A strict-correlation bound on the ground state of four electrons hopping on 5 sites of a triangular lattice

A finite lattice model has four spin-½ electrons, at most two per site. Along two unit vectors at 60°, the sites are A (0,0), B (1,0), C (0,1), D (0,2), E (0,3):

  A B
   C
    D
     E

The softened Coulomb pair energy 120/√(r² + 2) is rounded to w = 69, 54, 49, 40, 36 at squared distances r² = 1, 3, 4, 7, 9. A pair on one site has w = 85. A trap 3r² around C gives the rounded site energies v = A 3, B 3, C 0, D 3, E 12. With n_i counting the particles on site i, the Hamiltonian is Ĥ = T + Σ v_i n_i + W, where W is the total repulsion and T hops with amplitude −t = −15 along the bonds AB, AC, BC, CD, DE. E₀ is its lowest eigenvalue.

Bounds are rounded outwards (lower ones down, upper ones up). Gaps come from the printed numbers.

The pair energies are
   A  B  C  D  E
A 85 69 69 49 36
B    85 69 54 40
C       85 69 49
D          85 69
E             85

Upper bounds. Without hopping, the best configuration (list of occupied sites) is ABEE, with repulsion 69 + 36 + 36 + 40 + 40 + 85 = 306 and site energy 30, so E₀ ≤ 336. A trial vector from diagonalizing 100 states of least |S_z| gives E₀ ≤ 264.29, with ⟨n⟩ = A 0.94, B 0.69, C 0.41, D 0.66, E 1.30. Gaps are relative to the 71.71 that hopping gains.

Lower bounds. For any potential u, Ĥ = (T + Σ (v_i + u_i) n_i) + (W − Σ u_i n_i). The first part describes free fermions, and is at least the sum of its lowest filled levels, which are rounded down here. The second is classical, and is at least its minimum over the 45 configurations.
1. Take u = 0. The filled levels sum to −2·31.20 − 2·9.07 = −80.54. The classical minimum is 306, at ABEE. So E₀ ≥ 225.46 (gap 54%).
2. Take u = −v, which leaves bare hopping. The filled levels sum to −2·33.22 − 2·15.00 = −96.44. The classical minimum is 306 + 30 = 336, at ABEE. So E₀ ≥ 239.56 (gap 34%).
3. Take the mean field of the trial occupations, Σ_{j≠i} w_ij ⟨n_j⟩ + 42.5⟨n_i⟩, rounded and shifted: u = (13, 28, 57, 47, 0). The filled levels sum to −2·1.55 + 2·6.78 = 10.46. The classical minimum is 350 − 132 = 218, at BCDE. So E₀ ≥ 228.46 (gap 50%).
4. Maximize over u, which is Kohn–Sham theory with the strictly correlated functional, and round: u = (3, 8, 32, 17, 0). The filled levels sum to −2·17.41 − 2·0.38 = −35.58. The classical minimum is 332 − 43 = 289, at ABCE (tied with ABDE, ACDE, ACEE and BCCE). So E₀ ≥ 253.42 (gap 15%).

Before u is rounded, mixtures of the free ground states and of the classical minima share one density, A 0.94, B 0.73, C 0.40, D 0.83, E 1.10 (uncertified). The determinant of the filled levels is itself a trial state, with energy at most 267.3. The gap of 10.87 has two sources: the trial vector lies 2.15 above step 4's sum of levels and 8.72 above its classical minimum. Eight of the vector's likeliest configurations are
configuration | repulsion W | Σu | W − Σu above its minimum | probability
ABDE | 69 + 49 + 36 + 54 + 40 + 69 = 317 | 28 | 0 | 0.198
ABEE | 69 + 36 + 36 + 40 + 40 + 85 = 306 | 11 | 6 | 0.132
AADE | 85 + 49 + 36 + 49 + 36 + 69 = 324 | 23 | 12 | 0.097
ACDE | 69 + 49 + 36 + 69 + 49 + 69 = 341 | 52 | 0 | 0.091
ACEE | 69 + 36 + 36 + 49 + 49 + 85 = 324 | 35 | 0 | 0.074
AAEE | 85 + 36 + 36 + 36 + 36 + 85 = 314 | 6 | 19 | 0.064
BCDE | 69 + 54 + 40 + 69 + 49 + 69 = 350 | 57 | 4 | 0.061
BCEE | 69 + 40 + 40 + 49 + 49 + 85 = 332 | 40 | 3 | 0.051

Changing the hopping, with u optimized anew and each gap relative to that hopping's gain:
t | E₀ ≥, with u = 0 | E₀ ≥, best u | E₀ ≤ | gap
1 | 308.9 | 332.90 | 334.77 | 152%
5 | 287.4 | 312.30 | 319.41 | 43%
15 | 225.4 | 253.42 | 264.29 | 15%
50 | 1.5 | 32.76 | 46.68 | 4.8%
100 | −319.7 | −286.71 | −272.51 | 2.3%